Barta bounds for the 4pσ level of NLi⁹⁺ at R = 2

An electron in ℝ³ has H = −½Δ − 7/r_A − 3/r_B in atomic units, with A and B fixed 2 apart. With ξ = (r_A+r_B)/2 and η = (r_B−r_A)/2, 4pσ is f(ξ)g(η), where f has 2 nodes and g has one node. We enclose its energy E without any integral.

Bounds are rounded outwards (lower ones down, upper ones up). Gaps come from the printed bounds.

For E = −(1/2)p², 2r_Ar_B(H−E) acts on fg as the sum of
X = −(ξ²−1)∂² − 2ξ∂ + p²(ξ²−1) − 20ξ and Y = −(1−η²)∂² + 2η∂ + p²(1−η²) − 8η.
X's third eigenvalue α and Y's second β grow with p and cancel at 4pσ, so α + β ≥ 0 at some p proves E ≥ −(1/2)p². Barta's inequality, applied between the nodes, keeps them within the ranges of Xf/f and Yg/g for trial functions with the right numbers of nodes. These ratios have poles unless Xf and Yg vanish at the nodes.

From below, take p = 2.26, t = (ξ−1)/(ξ+1) in [0,1), and f = (ξ+1)^(3.43) e^(−2.26ξ)h(t). Then Xf/f has the term (4.52×4.43 − 20)ξ ≥ 0.0236, and the rest is −18.934 − 11.765t − [t(1−t)²h″ + (1 − 4.18t − 5.86t²)h′]/h. Put h = (t−0.092)(t−0.351)exp(∫v dt) with v ≈ 0.121 + 0.114t, which makes Xf vanish at 0.092 and 0.351. That makes the rest
−5.336 − 1.212t + 1.746t² + 0.126t³ − 0.001t⁴ − 0.013t⁵,
whose turning and end values are −5.336 at t = 0, −5.541 at 0.34 and −4.690 at 1. Adding the ξ term's 0.0236, α ≥ −5.52.
Put g = (η−0.79)exp(∫v dη) with v = ℓ + (η−0.79)(0.25), where ℓ ≈ 2.102 has the least degree that makes Yg vanish at 0.79. Then Yg/g = 5.108 − 8η − 5.108η² − (1−η²)(3.876 + 0.952η + 0.063η²) + 2η(1.904 + 0.25η) − (−4.821 − 4.203η − 0.5η²), the last bracket coming from differentiating the factor (η−0.79). That is
6.052 − 0.941η − 0.294η² + 0.952η³ + 0.063η⁴,
whose turning and end values are 5.809 at η = −1, 6.334 at −0.49, 5.589 at 0.66 and 5.832 at 1. So β ≥ 5.58, α + β ≥ 0.06, and E ≥ −(1/2)(2.26)² ≥ −2.554. Here and below, coefficients are shown rounded, but each step and value uses the exact ones.

From above, take p = 2.2343, and f = (ξ+1)^(3.4756) e^(−2.2343ξ)h(t). Then Xf/f has the term (4.4686×4.4756 − 20)ξ ≤ −0.00033384, and the rest is −19.0067 − 12.0798t − [t(1−t)²h″ + (1 − 3.986t − 5.9512t²)h′]/h. Put h = (t−0.09516)(t−0.35685)exp(∫v dt) with v ≈ 0.1864 − 0.0277t, which makes Xf vanish at 0.09516 and 0.35685. That makes the rest
−5.8822 − 0.0224t + 0.0816t² − 0.0825t³ + 0.0119t⁴ − 0.0008t⁵,
whose turning and end values are −5.8822 at t = 0, −5.8841 at 0.19, −5.8825 at 0.55 and −5.8944 at 1. Adding the ξ term's −0.00033384, α ≤ −5.882.
Put g = (η−0.7917)exp(∫v dη) with v = ℓ + (η−0.7917)(0.0771), where ℓ ≈ 2.1213 has the least degree that makes Yg vanish at 0.7917. Then Yg/g = 4.9921 − 8η − 4.9921η² − (1−η²)(4.3219 + 0.3177η + 0.0059η²) + 2η(2.0603 + 0.0771η) − (−5.2047 − 4.2426η − 0.1542η²)
= 5.8749 + 0.0455η − 0.3678η² + 0.3177η³ + 0.0059η⁴,
whose turning and end values are 5.1499 at η = −1, 5.8764 at 0.07, 5.8369 at 0.69 and 5.8763 at 1. So β ≤ 5.877, α + β ≤ −0.005, and E ≤ −(1/2)(2.2343)² ≤ −2.4960.

At p = 2.26, α's floor −5.52 becomes −7.78 with the node 0.092 at 0.082, −27.70 with the node 0.092 at 0.102, −23.05 with the node 0.351 at 0.341 and −6.86 with the node 0.351 at 0.361. At p = 2.26, β's floor 5.58 becomes 3.09 with the node 0.79 at 0.74, 3.89 with the node 0.79 at 0.84 and 4.91 without the coefficient 0.25. Without (ξ+1)^(3.43), Xf/f would fall like −15.48ξ and give no bound.

Tuning p, the nodes and the polynomials in the two exponents, of the listed degrees in t and η, gives these bounds on E. It starts from a fit to the finite-difference results below. The slack is how far the floors lie under α and β at the true p.
degrees | lower | upper | gap/(−E) | slack under α, β | time
2, 1 | −2.59 | −2.48 | 4.4% | 0.002, 0.7 | 0.1 s
2, 2 | −2.524 | −2.496 | 1.1% | 0.002, 0.2 | 0.1 s
3, 3 | −2.5055 | −2.4993 | 0.25% | 1×10⁻⁵, 0.04 | 0.1 s
3, 4 | −2.5023 | −2.5007 | 0.064% | 1×10⁻⁵, 0.01 | 0.1 s
4, 5 | −2.50140 | −2.50113 | 0.011% | 1×10⁻⁶, 0.001 | 0.1 s
5, 7 | −2.5012553 | −2.5012466 | 0.00035% | <10⁻⁶, 3×10⁻⁵ | 0.2 s
6, 9 | −2.5012524 | −2.5012511 | 5.2×10⁻⁵% | <10⁻⁶, 5×10⁻⁶ | 0.2 s

Finite differences, uncertified, give E ≈ −2.50125 and α = −β ≈ −5.840, with f vanishing at t ≈ 0.095 and 0.356 and g vanishing at η ≈ 0.791.